OHe⁹⁺ at a bond length of 2, lowest π state: a two-sided bound from Temple's inequality, and the terms that raise the lower bound

An electron moves around two fixed nuclei on the z axis: A, of charge 8, at z = −1, and B, of charge 2, at z = 1. Its distances are a from A and b from B. E is the lowest level with angular momentum 1 about the z axis. In atomic units, without the constant Coulomb energy between A and B,
  H = −∇²/2 + V, with V = −8/a − 2/b.
The task is to bound E from both sides, without a basis set. Proved bounds are rounded outwards at each step, starting from unrounded values. The window and the final percentages come from the printed energies, and a number after “at most” is rounded up.

The configurations are |a − b| ≤ 2 ≤ a + b. Let c = (a² + b² − 4)/(2ab), the cosine of the angle between the directions to A and B. The lowest state is unique and has no nodes beyond those that its symmetry forces, so it is χ times a function of a and b, where χ = x + iy. As ∇²χ = 0, ∇²(χf) = χΔf, where Δf = ∇²f + 2∇χ·∇f/χ. Then
  |∇a|² = 1, |∇b|² = 1, ∇a·∇b = c, Δa = 4/a, Δb = 4/b.

Let E₁ be the next level among states of this form, or the start of their continuum if there is none. On these states (H − E)(H − E₁) ≥ 0, as no level lies between. For a trial state with mean ⟨H⟩ < E₁ and variance σ² = ⟨H²⟩ − ⟨H⟩², that gives
  ⟨H⟩ − σ²/(E₁ − ⟨H⟩) ≤ E ≤ ⟨H⟩ (Temple's inequality).
E₁ may be replaced by a proved lower bound that is still above ⟨H⟩, but not by a variational estimate, which is too high. So first bound E₁ from below.

Give the nuclei shares κ₁ and κ₂ of the kinetic energy, with κ₁ + κ₂ = 1. The two parts are hydrogen-like, with levels −32/(κ₁n²) and −2/(κ₂n²) for n ≥ 2. At the best split, these add up to −(8/n₁ + 2/n₂)²/2. By Weyl's inequality, n₁ = n₂ = 2 bounds the lowest level, and n₁ = 3, n₂ = 2 the second. This proves E₁ ≥ −121/18 ≥ −6.73.

That argument ignores how much the two nuclei's lowest orbitals overlap. The Birman–Schwinger principle uses it. Let T = (k² − ∇²)/2. The eigenvalues of T⁻¹(1/a) are 1/(kn) for n ≥ 2, and the largest belongs to the Sturmian χ exp(−ka). So in the inner product ⟨f|T|g⟩,
  kT⁻¹(8/a + 2/b) ≤ 10/3 + (8Π₁ + 2Π₂)/6,
where Π₁ and Π₂ project on the two nuclei's Sturmians. Their overlap is O = (1 + w + w²/3) exp(−w), with w = 2k, so the second largest eigenvalue of 8Π₁ + 2Π₂ is Λ = 5 − √(9 + 16O²). At most one level lies below −k²/2 if 10/3 + Λ/6 ≤ k. Iterate, working from unrounded values and rounding k up:
  k | O | Λ | 10/3 + Λ/6
  3.67 | 0.0171 | 1.9992 | 3.6665
The condition holds at k = 3.67, which proves E₁ ≥ −6.74.

The better of these is E₁ ≥ −6.73. Now take ψ = χP exp(−S). For any function g,
  H(χg exp(−S)) = χ(Wg + ∇S·∇g − Δg/2) exp(−S), with W = V + ΔS/2 − |∇S|²/2.
The variance is the mean square of Hψ/ψ − ⟨H⟩, the deviation of the local energy. Each round shows how much of it lies in a few regions, but chooses its term by scanning a fixed list of 9 terms for P and 3 for S, with S limited to three terms in all. A constant in a denominator is tried at two values, and the better is used. Terms are ranked by the lower bound that they give. The best term, one of the next four, the one with the lowest ⟨H⟩ and a few drawn at random are shortlisted and optimized more thoroughly, and the best of them is kept. A large variational calculation, which is no part of the proof, is done first to set the regions and the constants, to measure gains and to judge when to stop.
The tables below are only computed. Those of the shortlists use unrounded values, and leave out near-ties with the best. For each state that is kept, P is optimized again after S is rounded, and ⟨H⟩ and σ² are enclosed by quadrature with rigorous error bounds.

Start with S = 3.996a + 0.07b and P = 1. The local energy is
  W = −0.008/a − 1.86/b − 7.986458 − 0.27972c,
so its mean and variance follow from those of its terms, which are shown rounded:
  term | mean | covariances with the terms so far
  1/a | 2.0060 | 1.337
  1/b | 0.491299 | 0.00591, 0.005661
  c | 0.22838 | −0.0898, −0.02808, 0.1812
Then ⟨H⟩ ≈ −8.980205 and σ² ≤ 0.00441. Temple's correction is at most 0.00441/2.25 ≤ 0.00196, which proves −8.98217 ≤ E ≤ −8.98020.

Round 1. Of four regions, which may overlap, those with the most variance are:
  region | probability | share of σ² | mean deviation there
  a < 0.3 | 10% | 13% | 0.004
  a > 1 | 10% | 52% | −0.01
  c < −0.4 | 10% | 39% | within ±0.005
With S = αa + βb, some shortlisted terms for P have these values of ∇S·∇g − Δg/2:
  g = (a − b)⁴: −8(a − b)³/a + 8(a − b)³/b + 12(a − b)²(c − 1) + 4α(1 − c)(a − b)³ + 4β(a − b)³(c − 1)
  g = a: −2/a + α + βc
  g = b(a − b)²: −2a²/b + 10a + 4b²/a − 14b − 2ac + 4bc + 2αab − 2αb² + βa² − 4βab + 3βb² + αa²c − 4αabc + 3αb²c + 2βabc − 2βb²c
With all the parameters optimized again for each shortlisted term:
  term | its coefficient | ⟨H⟩ | σ² | lower bound
  (a − b)⁴ in P | 0.0016 | −8.980525 | 0.00219 | −8.98150
  (a − b)³ in S | 0.0051 | −8.980579 | 0.00183 | −8.98139
  (a − b)² in S | −0.024 | −8.980666 | 0.00124 | −8.98122
  (a − b)⁴ in S | −0.0015 | −8.980520 | 0.00222 | −8.98151
  a in P | no gain (meaning under about 1% of what is left to gain)
  b(a − b)² in P | 0.0072 | −8.980604 | 0.00165 | −8.98134
Keep (a − b)² in S. Rounded, S = 3.92a + 0.143b − 0.023(a − b)² and P = 1.
Then ⟨H⟩ ≈ −8.9806579 and σ² ≤ 0.00127. Temple's correction is at most 0.00127/2.25 ≤ 5.65×10⁻⁴, which proves −8.981223 ≤ E ≤ −8.980657.

Round 2. Of four regions, which may overlap, those with the most variance are:
  region | probability | share of σ² | mean deviation there
  a < 0.3 | 10% | 11% | 0.003
  a > 1 | 10% | 56% | 0.039
  c < −0.4 | 10% | 16% | 0.015
With S = αa + βb + γ(a − b)², some shortlisted terms for P have these values of ∇S·∇g − Δg/2:
  g = ab: −2a/b − 2b/a − c + αb + βa + 2γa(a − b)(c − 1) + 2γb(1 − c)(a − b) + αac + βbc
  g = b: −2/b + β + 2γ(a − b)(c − 1) + αc
  g = b²: −5 + 2βb + 4γb(a − b)(c − 1) + 2αbc
  g = a²: −5 + 2αa + 4γa(1 − c)(a − b) + 2βac
  g = 1/(1 + a): 2/(a(1 + a)²) − α/(1 + a)² + 2γ(a − b)(c − 1)/(1 + a)² − βc/(1 + a)² − 1/(1 + a)³
  g = (a − b)⁴: −8(a − b)³/a + 8(a − b)³/b + 12(a − b)²(c − 1) + 4α(1 − c)(a − b)³ + 4β(a − b)³(c − 1) + 16γ(1 − c)(a − b)⁴
With all the parameters optimized again for each shortlisted term:
  term | its coefficient | ⟨H⟩ | σ² | lower bound
  ab in P | −0.031 | −8.9808028 | 2.78×10⁻⁴ | −8.980926
  b in P | −0.14 | −8.9807416 | 7.53×10⁻⁴ | −8.981076
  b² in P | 0.32 | −8.9807679 | 6.30×10⁻⁴ | −8.981048
  a² in P | −0.019 | −8.9807496 | 6.46×10⁻⁴ | −8.981036
  1/(1 + a) in P | −0.053 | −8.9807583 | 6.29×10⁻⁴ | −8.981038
  (a − b)⁴ in P | −0.0011 | −8.9806911 | 0.00106 | −8.981162
Keep ab in P. Rounded, S = 3.877a + 0.11b − 0.0166(a − b)² and P = 1 − 0.031ab.
Then ⟨H⟩ ≈ −8.9808021 and σ² ≤ 2.80×10⁻⁴. Temple's correction is at most 2.80×10⁻⁴/2.25 ≤ 1.25×10⁻⁴, which proves −8.980928 ≤ E ≤ −8.980802.

Round 3. Of four regions, which may overlap, those with the most variance are:
  region | probability | share of σ² | mean deviation there
  b < 1 | under 0.5% | 44% | −0.38
  a > 1 | 10% | 77% | −0.012
  c < −0.4 | 10% | 35% | 0.005
With all the parameters optimized again for each shortlisted term:
  term | its coefficient | ⟨H⟩ | σ² | lower bound
  a² in P | no gain
  b in P | 0.14 | −8.9808078 | 2.34×10⁻⁴ | −8.980912
  (a − b)⁴ in P | −0.0011 | −8.9808240 | 1.19×10⁻⁴ | −8.980877
  b(a − b)² in P | −0.0017 | −8.9808067 | 2.51×10⁻⁴ | −8.980918
Keep (a − b)⁴ in P. Rounded, S = 3.855a + 0.134b − 0.03(a − b)² and P = 1 − 0.03ab − 0.0011(a − b)⁴.
Then ⟨H⟩ ≈ −8.98082401 and σ² ≤ 1.20×10⁻⁴. Temple's correction is at most 1.20×10⁻⁴/2.25 ≤ 5.34×10⁻⁵, which proves −8.9808775 ≤ E ≤ −8.9808240.

Round 4. Of four regions, which may overlap, those with the most variance are:
  region | probability | share of σ² | mean deviation there
  b < 1 | under 0.5% | 47% | −0.19
  a > 1 | 10% | 73% | −0.003
  c < −0.4 | 10% | 28% | 0.005
With S = αa + βb + γ(a − b)², some shortlisted terms for P have these values of ∇S·∇g − Δg/2:
  g = 1/(0.3 + a): 2/(a(0.3 + a)²) − α/(0.3 + a)² + 2γ(a − b)(c − 1)/(0.3 + a)² − βc/(0.3 + a)² − 1/(0.3 + a)³
  g = a: −2/a + α + 2γ(1 − c)(a − b) + βc
With all the parameters optimized again for each shortlisted term:
  term | its coefficient | ⟨H⟩ | σ² | lower bound
  b in P | 0.15 | −8.9808267 | 9.34×10⁻⁵ | −8.980868
  1/(0.3 + a) in P | −0.00059 | −8.9808245 | 1.14×10⁻⁴ | −8.980875
  b(a − b)² in P | no gain
  a in P | 0.13 | −8.9808252 | 1.05×10⁻⁴ | −8.980872
Keep b in P. Rounded, S = 3.84a + 0.25b − 0.031(a − b)² and P = 1 − 0.0455ab − 0.0014(a − b)⁴ + 0.142b.
Then ⟨H⟩ ≈ −8.98082598 and σ² ≤ 9.54×10⁻⁵. Temple's correction is at most 9.54×10⁻⁵/2.25 ≤ 4.24×10⁻⁵, which proves −8.9808684 ≤ E ≤ −8.9808259.

Round 5. Of four regions, which may overlap, those with the most variance are:
  region | probability | share of σ² | mean deviation there
  b < 1 | under 0.5% | 55% | −0.18
  a > 1 | 10% | 82% | −0.002
  c < −0.4 | 10% | 29% | 0.002
With S = αa + βb + γ(a − b)², some shortlisted terms for P have these values of ∇S·∇g − Δg/2:
  g = 1/(1 + b)³: 6/(b(1 + b)⁴) − 3β/(1 + b)⁴ + 6γ(1 − c)(a − b)/(1 + b)⁴ − 3αc/(1 + b)⁴ − 6/(1 + b)⁵
With all the parameters optimized again for each shortlisted term:
  term | its coefficient | ⟨H⟩ | σ² | lower bound
  1/(1 + b)³ in P | 0.37 | −8.98082846 | 6.94×10⁻⁵ | −8.9808593
  a² in P | −0.011 | −8.98082730 | 8.54×10⁻⁵ | −8.9808652
  b² in P | 0.11 | −8.98083099 | 4.58×10⁻⁵ | −8.9808513
  1/(1 + a) in P | −0.021 | −8.98082816 | 7.94×10⁻⁵ | −8.9808634
Keep b² in P. Rounded, S = 3.78a + 0.52b − 0.032(a − b)² and P = 1 − 0.131ab − 0.00193(a − b)⁴ + 0.376b + 0.107b².
Then ⟨H⟩ ≈ −8.98083110 and σ² ≤ 4.63×10⁻⁵. Temple's correction is at most 4.63×10⁻⁵/2.25 ≤ 2.06×10⁻⁵, which proves −8.9808518 ≤ E ≤ −8.9808311.
The last table's best bound is within the search's tolerance of the large calculation's E, so stop here.

The window is 2.1×10⁻⁵ wide, at most 2.4×10⁻⁶ of the binding energy below the continuum for this symmetry at 0. The large variational calculation gives E ≈ −8.9808365 and E₁ ≤ −4.72 (computed). So 74% of the window lies below E, and a better bound on E₁ could cut Temple's correction by at most 48%.